A lower bound worked in full for HSCl⁺, (3e, 3o)

The model geometry is Cs, with these bond lengths in Å: S–Cl 1.95; S–H 1.37. Angle: H–S–Cl 98°. H is the Coulomb Hamiltonian of 3 electrons in the 3 natural orbitals of a ²A″ CASSCF/cc-pVDZ solution, with 15 inner orbitals (12 a′, 3 a″) kept full.

Orbitals (Cs labels; main atomic weights):
1 (a′): σ(S–Cl); Cl 3p 54%, S 3p 39%
2 (a″): π*(S–Cl); S 3p 86%, Cl 3p 14%
3 (a′): σ*(S–Cl); Cl 3p 42%, S 3p 40%

With E_pq = Σ_σ a†_pσ a_qσ, and leaving out the constant energy of the nuclei and inner orbitals, H = Σ h_pq E_pq + ½ Σ (pq|rs)(E_pq E_rs − δ_qr E_ps). The integrals below, rounded to whole millihartrees (mEh), define this finite model, whose lower bounds say nothing about the continuum. Those not related to them by permutation symmetry are zero.
h₁₁ = −1723, h₂₂ = −1435, h₃₃ = −1235, h₁₃ = 56
(11|11) = 476, (22|22) = 445, (33|33) = 488, (11|22) = 355, (11|33) = 471, (22|33) = 377
(12|12) = 14, (13|13) = 128, (23|23) = 18
(11|13) = 11, (12|23) = −11, (13|22) = −74, (13|33) = 2

Enclose its lowest doublet energy E by a trial state and a certificate short enough to check.

Energy bounds are rounded outwards (lower ones down, upper ones up), and floors on eigenvalues and the certificate's constant are rounded down. Gaps come from the printed energies.

The determinant Φ with occupations |210⟩ has E₀ = 2h₁₁ + h₂₂ + (11|11) + 2(11|22) − (12|12) = −3709. These orthogonal functions have its spin:
E₃₁²Φ/2, with coupling to Φ (13|13) = 128, lies −2h₁₁ + 2h₃₃ − (11|11) + (33|33) − 2(11|22) + 2(22|33) + (12|12) − (23|23) = 1028 above it
E₃₂E₂₁Φ, with squared norm 2 and coupling to Φ h₁₃ + (11|13) + (12|23) + (13|22) = −18
On Φ and these, H − E₀ has the lower triangle [0; 128, 1028; −18, 6, 932]. The coefficients 1, −0.12, 0.02 give E ≤ −3709 − 16.2928/1.0152 ≤ −3725.04. Full CI, which is numerically exact, gives E ≤ −3725.230, so the correlation energy E₀ − E is 16.230 mEh.

On 3 electrons, H is a sum over pairs of K = (h + h′)/2 + v, where h and h′ act on the pair's two electrons and v is their repulsion. A doublet has on average 1.5 singlet and 1.5 triplet pairs. Each costs at least K's lowest eigenvalue for its spin (the D condition). The normalized pair 11 has 2×(−1723)/2 + 476 = −1247.0, and 12 has (−1723 − 1435)/2 + 355 ± 14. Here are K's blocks, as rounded lower triangles, each with a floor on its eigenvalues that was proved by exact elimination.
Singlet 11, 13, 22, 33: [−1247.0; 55.2, −880.0; 14.0, −15.6, −990.0; 128.0, 42.4, 18.0, −747.0] ≥ −1283.2
Singlet 12, 23: [−1210.0; −57.0, −940.0] ≥ −1221.6
Triplet 12, 23: [−1238.0; 35.0, −976.0] ≥ −1242.6
Triplet 13: −1136.0
So E ≥ −1.5×1283.2 − 1.5×1242.6 = −3788.7, a gap of 391% of the correlation energy.

Holes give the Q condition. The full shell has the Fock elements F₁₁ = −1723 + 476 + 2×355 − 14 + 2×471 − 128 = 263, F₂₂ = −1435 + 445 + 2×355 − 14 + 2×377 − 18 = 442, F₃₃ = −1235 + 488 + 2×471 − 128 + 2×377 − 18 = 803 and F₁₃ = −68, and the energy tr(h + F) = −2885. Its 3 holes have −F for h and the same repulsion, and form 1.5 singlet and 1.5 triplet pairs.
Singlet 11, 13, 22, 33: [213.0; 63.6, 66.0; 14.0, −15.6, 3.0; 128.0, 50.9, 18.0, −315.0] ≥ −348.3
Singlet 12, 23: [16.5; −51.0, −227.5] ≥ −237.8
Triplet 12, 23: [−11.5; 29.0, −263.5] ≥ −266.8
Triplet 13: −190.0
So E ≥ −2885 − 1.5×348.3 − 1.5×266.8 ≥ −3807.7, a gap of 508%.

Subtracting squares first does better. Let γ_pq = ⟨E_pq⟩ and Γ_pq,rs = Σ_στ ⟨a†_pσ a†_qτ a_sτ a_rσ⟩ = Γ_qp,sr = Γ_rs,pq in a real state, so that ⟨H⟩ = Σ h_pq γ_pq + ½ Σ (pr|qs) Γ_pq,rs. ‖B‖² is ⟨B†B⟩ summed over any spin components, P†_pq = a†_p↑a†_q↓ + a†_q↑a†_p↓ (one term if p = q), and σ_pq = a†_p σ a_q with Pauli's matrices.
s₁ = ‖P†₁₃ + 0.43P†₁₁ + 0.05P†₃₃‖² = 2.1874 − 1.1849γ₁₁ − 1.0025γ₃₃ − 0.96γ₁₃ + 0.09245Γ₁₁,₁₁ + Γ₁₃,₁₃ + Γ₁₃,₃₁ + 0.00125Γ₃₃,₃₃ + 0.86Γ₁₁,₁₃ + 0.0215Γ₁₁,₃₃ + 0.1Γ₁₃,₃₃
s₂ = ‖σ₁₃ − 0.12σ₃₁ + 0.04σ₂₂‖² = 0.0432γ₁₁ + 0.0048γ₂₂ + 3γ₃₃ − 2.0288Γ₁₃,₁₃ − 1.0144Γ₁₃,₃₁ − 0.0048Γ₂₂,₂₂ + 0.72Γ₁₁,₃₃ − 0.1408Γ₁₂,₂₃ − 0.0704Γ₁₂,₃₂
s₃ = ‖P†₂₂ + 0.23P†₁₁‖² = 1.0529 − 0.0529γ₁₁ − γ₂₂ + 0.02645Γ₁₁,₁₁ + 0.5Γ₂₂,₂₂ + 0.23Γ₁₁,₂₂
s₄ = ‖P†₁₁ − 0.44P†₁₃ + 0.12P†₃₃‖² = 1.4016 − 1.1936γ₁₁ − 0.208γ₃₃ + 0.9856γ₁₃ + 0.5Γ₁₁,₁₁ + 0.1936Γ₁₃,₁₃ + 0.1936Γ₁₃,₃₁ + 0.0072Γ₃₃,₃₃ − 0.88Γ₁₁,₁₃ + 0.12Γ₁₁,₃₃ − 0.1056Γ₁₃,₃₃

In ⟨H⟩ − 217.8s₁ − 145s₂ − 49.8s₃ − 50.2s₄, these coefficients change:
constant: −2.1874×217.8 − 1.0529×49.8 − 1.4016×50.2 ≥ −599.22
γ₁₁: −1723 + 1.1849×217.8 − 0.0432×145 + 0.0529×49.8 + 1.1936×50.2 ≈ −1408.64
γ₂₂: −1435 − 0.0048×145 + 49.8 ≈ −1385.9
γ₃₃: −1235 + 1.0025×217.8 − 3×145 + 0.208×50.2 ≈ −1441.21
γ₁₃: 112 + 0.96×217.8 − 0.9856×50.2 ≈ 271.61
Γ₁₁,₁₁: 238 − 0.09245×217.8 − 0.02645×49.8 − 0.5×50.2 ≈ 191.45
Γ₁₃,₁₃: 471 − 217.8 + 2.0288×145 − 0.1936×50.2 ≈ 537.66
Γ₁₃,₃₁: 128 − 217.8 + 1.0144×145 − 0.1936×50.2 ≈ 47.57
Γ₂₂,₂₂: 222.5 + 0.0048×145 − 0.5×49.8 ≈ 198.3
Γ₃₃,₃₃: 244 − 0.00125×217.8 − 0.0072×50.2 ≈ 243.37
Γ₁₁,₁₃: 22 − 0.86×217.8 + 0.88×50.2 ≈ −121.13
Γ₁₁,₂₂: 14 − 0.23×49.8 ≈ 2.55
Γ₁₁,₃₃: 128 − 0.0215×217.8 − 0.72×145 − 0.12×50.2 ≈ 12.89
Γ₁₂,₂₃: −22 + 0.1408×145 ≈ −1.58
Γ₁₂,₃₂: −148 + 0.0704×145 ≈ −137.79
Γ₁₃,₃₃: 4 − 0.1×217.8 + 0.1056×50.2 ≈ −12.48
Sharing each, unrounded, among its equal moments gives new integrals, and a new K.
Singlet 11, 13, 22, 33: [−1025.75; 10.38, −839.70; 2.55, −15.56, −989.30; 12.89, 87.21, 18.00, −954.48] ≥ −1028.62
Singlet 12, 23: [−1028.27; −1.79, −1018.55] ≥ −1028.59
Triplet 12, 23: [−1056.27; 0.20, −1054.55] ≥ −1056.30
Triplet 13: at least −934.84
So E ≥ −599.22 − 1.5×1028.62 − 1.5×1056.30 = −3726.60, a gap of 8.4%, and with the short trial state −3726.60 ≤ E ≤ −3725.04.

What each square buys, with the weights optimized afresh each time:
square | E ≥ with those up to it | E ≥ with all but it
s₁ | −3741.0 | −3782.2
s₂ | −3734.7 | −3739.8
s₃ | −3728.5 | −3734.7
s₄ | −3726.6 | −3728.5

A semidefinite program over all squares of aa, a†a† and a†a (DQG) certifies −3725.394 (a gap of 1.0%, in 0.02 s). Adding T1 and T2′, the sums of two squares of cubic operators whose three-electron terms cancel, gives −3725.231 (exact but for rounding).